An image state outside a metal in a parallel magnetic field

The image charge is 1, and its plane lies β = 3 behind the wall, so v = 0.25/(z + 3). In atomic units H = −½ d²/dz² + V on the continuum z > 0, with a hard wall at 0 and V = −v + 0.000002z², for B = 0.002 and an orbit centred on the wall. Enclose E, the second level.

Bounds are rounded outwards (lower ones down, upper ones up), and coefficients so as to lower each tangent and raise the parabola. Gaps and percentages come from the printed numbers.

Near 0, v ≈ 1/12 − (1/36)z, and far out v ≈ 0.25/z − 0.75/z². Since V ≥ −0.25/z, the Coulomb level with one node, n = 2, gives E ≥ −0.25²/(2·2²) = −1/128. V is convex in 1/z, so it lies above its tangent at z = 19, 0.00061 − 0.214/z. Hence E ≥ 0.00061 − 0.214²/(2·2²) ≥ −0.00512. V is concave in z², so it lies below the parabola −0.01012 + 0.000004923z² that touches at z = 33. Its frequency is ω = √0.000009846, so E ≤ −0.01012 + 3.5ω ≤ 0.00087.

Some values, each from the unrounded v:
z | z·v | V | tangent | parabola
0.9 | 0.0577 | −0.0641 | −0.237 | −0.0101
3 | 0.125 | −0.0416 | −0.0707 | −0.0101
7 | 0.175 | −0.0249 | −0.0300 | −0.00988
10 | 0.192 | −0.0190 | −0.0208 | −0.00963
20 | 0.217 | −0.0101 | −0.0101 | −0.00815
30 | 0.227 | −0.00578 | −0.00652 | −0.00569
40 | 0.233 | −0.00261 | −0.00474 | −0.00224
70 | 0.240 | 0.00638 | −0.00245 | 0.0140
100 | 0.243 | 0.0176 | −0.00153 | 0.0391

Temple's E ≥ ⟨H⟩ − variance/(ρ − ⟨H⟩) needs a floor ρ under all but two levels. The tangent at z = 30, with n = 3, gives 0.00471 − 0.3147²/(2·3²) ≥ −0.0008. Counting nodes in a staircase below V gives ρ = 0.00305.

Lehmann's and Ritz's bounds from z (1 + αz)exp(−αz), with a geometric sequence of α chosen afresh in each row. The moments (uncertified) are Ritz's, and the variance is that of the mixture with the highest Temple bound. Gaps are relative to the last ⟨v⟩.
functions | first α | ratio | ⟨z⟩ | ⟨v⟩ | variance | lower | upper | gap/⟨v⟩ | seconds, given the α
2 | 0.12 | 1.2 | 29.5 | 0.0103 | 8.4e-7 | −0.00252 | −0.00235 | 0.017 | 0.02
3 | 0.089 | 1.2 | 28.9 | 0.0102 | 5.8e-7 | −0.002475 | −0.002411 | 0.0062 | 0.02
4 | 0.06 | 1.3 | 28.6 | 0.0104 | 4.4e-7 | −0.002471 | −0.002423 | 0.0047 | 0.03
6 | 0.09 | 1.2 | 28.4 | 0.0104 | 1.2e-8 | −0.0024351 | −0.0024332 | 1.8e-4 | 0.03
9 | 0.08 | 1.2 | 28.4 | 0.0103 | 7.6e-10 | −0.00243370 | −0.00243357 | 1.3e-5 | 0.05
13 | 0.08 | 1.2 | 28.4 | 0.0103 | 1.4e-10 | −0.002433602 | −0.002433584 | 1.7e-6 | 0.06
18 | 0.04 | 1.2 | 28.4 | 0.0103 | 5.8e-12 | −0.00243358806 | −0.00243358705 | 9.8e-8 | 0.09

So −0.00243358806 ≤ E ≤ −0.00243358705. Half of the variance comes from z < 49 with two functions, and from z < 49 with 18. Relative to ⟨v⟩, the earlier lower bounds fall short of the best upper one by 52% (Coulomb) and 26% (tangent).

Some low levels:
level | tangent | parabola | lower | upper
1 | −0.01483 | −0.00862 | −0.012546 | −0.012545
2 | −0.00512 | 0.00087 | −0.002434 | −0.002433
3 | −0.0008 | 0.006267 | 0.003241 | 0.003243
4 | 0.00231 | 0.010991 | 0.008101 | 0.008119